A Coulomb centre in an anisotropic trap

A particle in three dimensions has H = p₁² + p₂² + p₃² − 1/r + 4x² + y² + z², with ħ = 1 and momenta p₁, p₂, p₃ along x, y, z. Enclose its lowest energy E₀.

Bounds are rounded outwards (lower ones down, upper ones up). Gaps and percentages come from the rounded numbers as printed.

Split the coefficient of pᵢ² as sᵢ² + tᵢ². Expanding Σ‖(sᵢ∂ᵢ + κxᵢ/r)ψ‖² ≥ 0 gives Σsᵢ²pᵢ² ≥ (κ/r)Σsᵢ(1 − xᵢ²/r²) − κ², and the last sum is at least that of the two smallest sᵢ, so κ can be set to cancel the Coulomb term. The rest of each kinetic term goes to the trap, as t²p² + w²x² ≥ tw.

All of the kinetic energy: s = (1, 1, 1) needs κ = 1/(1 + 1) = 1/2, so E₀ ≥ −1/4 = −0.25.

One share for all axes: s = (3/5, 3/5, 3/5) leaves t = (4/5, 4/5, 4/5), and needs κ = 1/(3/5 + 3/5) = 5/6, so E₀ ≥ −25/36 + 8/5 + 4/5 + 4/5 = 451/180 > 2.50.

A radial state sees the averages over the axes, (−∇² + V) with V = 2r² − 1/r; call the bracket's lowest level ε. The state ψ = e^(−a²r²/2) has ⟨rⁿ⁺²⟩/⟨rⁿ⟩ = (n + 3)/(2a²) and ⟨r⟩ = 2/(√π·a), and kinetic energy 3a²/2. So ⟨−∇² + V⟩ = 3a²/2 + 3/a² − 2a/√π, which has a minimum near a = 1.30, and a = 4/3 gives ε ≤ 8/3 + 27/16 − 8/(3√π) = 209/48 − 8/(3√π) < 2.85. Hence E₀ ≤ ε ≤ 209/48 − 8/(3√π) < 2.85.

So 2.50 ≤ E₀ ≤ 2.85, a gap of 15% of the kinetic energy (2.41). Numerically (uncertified) E₀ ≈ 2.653. On the same scale the lower bounds −0.25 and 2.50 miss it by 120% and 6.3%, and the upper by 8.2%.